The curvature of the energy in N for the spin-1/2 XXZ model on a graph of six sites and ten bonds

The bonds ⟨ij⟩ are 1–2, 1–3, 1–4, 2–5, 2–6, 3–4, 3–5, 3–6, 4–5, 4–6. H = Σ J [Δ SᵢᶻSⱼᶻ − SᵢˣSⱼˣ − SᵢʸSⱼʸ], in the sector whose total Sᶻ is N below its maximum. With E(N) the lowest eigenvalue, is G = E(N + 1) + E(N − 1) − 2E(N) positive?
  (a) N = 3; J = 4; Δ = −1/2
  (b) N = 3; J = 4; Δ = 1

Bounds are rounded outwards (lower ones down, upper ones up). Percentages come from the rounded numbers as printed.

(a) Take N = 2. No off-diagonal element is positive, so by Perron–Frobenius some ground state is nonnegative and has every symmetry. Up to the site permutations (1 5 6), (1 5) and (3 4), the amplitudes (with their weights) are ψ₁ on ↓↓↑↑↑↑ (3), ψ₂ on ↓↑↓↑↑↑ (6), ψ₃ on ↓↑↑↑↓↑ (3), ψ₄ on ↑↓↓↑↑↑ (2), ψ₅ on ↑↑↓↓↑↑ (1). The weight w counts the configurations that share an amplitude. H is symmetric for the squared norm Σ wψ², and ⟨H⟩ = Σ wψ(Hψ)/Σ wψ². On the amplitudes, H acts as
  (Hψ)₁ = −ψ₁ − 4ψ₃ − 4ψ₄
  (Hψ)₂ = −2ψ₂ − 4ψ₃ − 2ψ₄ − 2ψ₅
  (Hψ)₃ = −4ψ₁ − 8ψ₂ + ψ₃
  (Hψ)₄ = −6ψ₁ − 6ψ₂
  (Hψ)₅ = −12ψ₂ + ψ₅
For any positive ψ, the lowest level is a weighted average of the entry-by-entry ratios Hψ/ψ, as the overlap of ψ with that nonnegative ground state shows. So the least ratio is a lower bound (Barta), while ⟨H⟩ is an upper bound. ψ = (33, 36, 37, 40, 38) gives Hψ = (−341, −376, −383, −414, −394), with ratios of about −10.33, −10.44, −10.35, −10.35, −10.37. The least gives E(2) ≥ −94/9 ≥ −10.4445, and ⟨H⟩ = (−33759 − 81216 − 42513 − 33120 − 14972)/(3267 + 7776 + 4107 + 3200 + 1444) ≤ −10.3859.

Take N = 3. The amplitudes (with their weights) are ψ₁ on ↓↓↓↑↑↑ (6), ψ₂ on ↓↓↑↑↓↑ (3), ψ₃ on ↓↑↓↓↑↑ (3), ψ₄ on ↓↑↓↑↓↑ (6), ψ₅ on ↓↑↑↑↓↓ (1), ψ₆ on ↑↓↓↓↑↑ (1). Now
  (Hψ)₁ = −ψ₁ − 4ψ₂ − 4ψ₄ − 2ψ₆
  (Hψ)₂ = −8ψ₁ − 2ψ₅
  (Hψ)₃ = −8ψ₄ − 2ψ₆
  (Hψ)₄ = −4ψ₁ − 4ψ₃ − ψ₄ − 2ψ₅
  (Hψ)₅ = −6ψ₂ − 12ψ₄ + 4ψ₅
  (Hψ)₆ = −12ψ₁ − 6ψ₃ + 4ψ₆
ψ = (30, 28, 28, 30, 35, 35) gives Hψ = (−332, −310, −310, −332, −388, −388), with ratios of about −11.07, −11.07, −11.07, −11.07, −11.09, −11.09. The least gives E(3) ≥ −388/35 ≥ −11.0858, and ⟨H⟩ = (−59760 − 26040 − 26040 − 59760 − 13580 − 13580)/(5400 + 2352 + 2352 + 5400 + 1225 + 1225) ≤ −11.0705.

Take N = 4. The amplitudes (with their weights) are ψ₁ on ↓↓↓↓↑↑ (3), ψ₂ on ↓↓↓↑↓↑ (6), ψ₃ on ↓↓↑↑↓↓ (1), ψ₄ on ↓↑↓↓↓↑ (3), ψ₅ on ↓↑↓↑↓↓ (2). Now
  (Hψ)₁ = ψ₁ − 8ψ₂ − 4ψ₄
  (Hψ)₂ = −4ψ₁ − 2ψ₂ − 2ψ₃ − 2ψ₅
  (Hψ)₃ = −12ψ₂ + ψ₃
  (Hψ)₄ = −4ψ₁ − ψ₄ − 4ψ₅
  (Hψ)₅ = −6ψ₂ − 6ψ₄
ψ = (37, 36, 38, 33, 40) gives Hψ = (−383, −376, −394, −341, −414), with ratios of about −10.35, −10.44, −10.37, −10.33, −10.35. The least gives E(4) ≥ −94/9 ≥ −10.4445, and ⟨H⟩ = (−42513 − 81216 − 14972 − 33759 − 33120)/(4107 + 7776 + 1444 + 3267 + 3200) ≤ −10.3859.

Hence G ≥ −10.4445 − 10.4445 − 2·(−11.0705) = 1.252 and G ≤ −10.3859 − 10.3859 − 2·(−11.0858) = 1.3998, a range of 11% of the uncertified numerical value 1.369. So G > 0, and at any chemical potential μ strictly between −0.626 and 0.626, E − μN is lower at N = 3 than at 2 or 4.

(b) Take N = 2. Up to the site permutations (1 5 6), (1 5) and (3 4), the amplitudes (with their weights) are ψ₁ on ↓↓↑↑↑↑ (3), ψ₂ on ↓↑↓↑↑↑ (6), ψ₃ on ↓↑↑↑↓↑ (3), ψ₄ on ↑↓↓↑↑↑ (2), ψ₅ on ↑↑↓↓↑↑ (1). Now
  (Hψ)₁ = 2ψ₁ − 4ψ₃ − 4ψ₄
  (Hψ)₂ = −2ψ₂ − 4ψ₃ − 2ψ₄ − 2ψ₅
  (Hψ)₃ = −4ψ₁ − 8ψ₂ − 2ψ₃
  (Hψ)₄ = −6ψ₁ − 6ψ₂ − 6ψ₄
  (Hψ)₅ = −12ψ₂ − 2ψ₅
ψ = (17, 21, 23, 37, 25) gives Hψ = (−206, −258, −282, −450, −302), with ratios of about −12.12, −12.29, −12.26, −12.16, −12.08. The least gives E(2) ≥ −86/7 ≥ −12.2858, and ⟨H⟩ = (−10506 − 32508 − 19458 − 33300 − 7550)/(867 + 2646 + 1587 + 2738 + 625) ≤ −12.2086.

Take N = 3. The amplitudes (with their weights) are ψ₁ on ↓↓↓↑↑↑ (6), ψ₂ on ↓↓↑↑↓↑ (3), ψ₃ on ↓↑↓↓↑↑ (3), ψ₄ on ↓↑↓↑↓↑ (6), ψ₅ on ↓↑↑↑↓↓ (1), ψ₆ on ↑↓↓↓↑↑ (1). Now
  (Hψ)₁ = −4ψ₁ − 4ψ₂ − 4ψ₄ − 2ψ₆
  (Hψ)₂ = −8ψ₁ − 2ψ₅
  (Hψ)₃ = −8ψ₄ − 2ψ₆
  (Hψ)₄ = −4ψ₁ − 4ψ₃ − 4ψ₄ − 2ψ₅
  (Hψ)₅ = −6ψ₂ − 12ψ₄ − 8ψ₅
  (Hψ)₆ = −12ψ₁ − 6ψ₃ − 8ψ₆
ψ = (5, 4, 4, 5, 11, 11) gives Hψ = (−78, −62, −62, −78, −172, −172), with ratios of about −15.6, −15.5, −15.5, −15.6, −15.64, −15.64. The least gives E(3) ≥ −172/11 ≥ −15.6364, and ⟨H⟩ = (−2340 − 744 − 744 − 2340 − 1892 − 1892)/(150 + 48 + 48 + 150 + 121 + 121) = −4976/319 ≤ −15.5987.

Take N = 4. The amplitudes (with their weights) are ψ₁ on ↓↓↓↓↑↑ (3), ψ₂ on ↓↓↓↑↓↑ (6), ψ₃ on ↓↓↑↑↓↓ (1), ψ₄ on ↓↑↓↓↓↑ (3), ψ₅ on ↓↑↓↑↓↓ (2). Now
  (Hψ)₁ = −2ψ₁ − 8ψ₂ − 4ψ₄
  (Hψ)₂ = −4ψ₁ − 2ψ₂ − 2ψ₃ − 2ψ₅
  (Hψ)₃ = −12ψ₂ − 2ψ₃
  (Hψ)₄ = −4ψ₁ + 2ψ₄ − 4ψ₅
  (Hψ)₅ = −6ψ₂ − 6ψ₄ − 6ψ₅
ψ = (23, 21, 25, 17, 37) gives Hψ = (−282, −258, −302, −206, −450), with ratios of about −12.26, −12.29, −12.08, −12.12, −12.16. The least gives E(4) ≥ −86/7 ≥ −12.2858, and ⟨H⟩ = (−19458 − 32508 − 7550 − 10506 − 33300)/(1587 + 2646 + 625 + 867 + 2738) ≤ −12.2086.

Hence G ≥ −12.2858 − 12.2858 − 2·(−15.5987) = 6.6258 and G ≤ −12.2086 − 12.2086 − 2·(−15.6364) = 6.8556, a range of 3.4% of the numerical value 6.779. So G > 0, and at any chemical potential μ strictly between −3.3129 and 3.3129, E − μN is lower at N = 3 than at 2 or 4.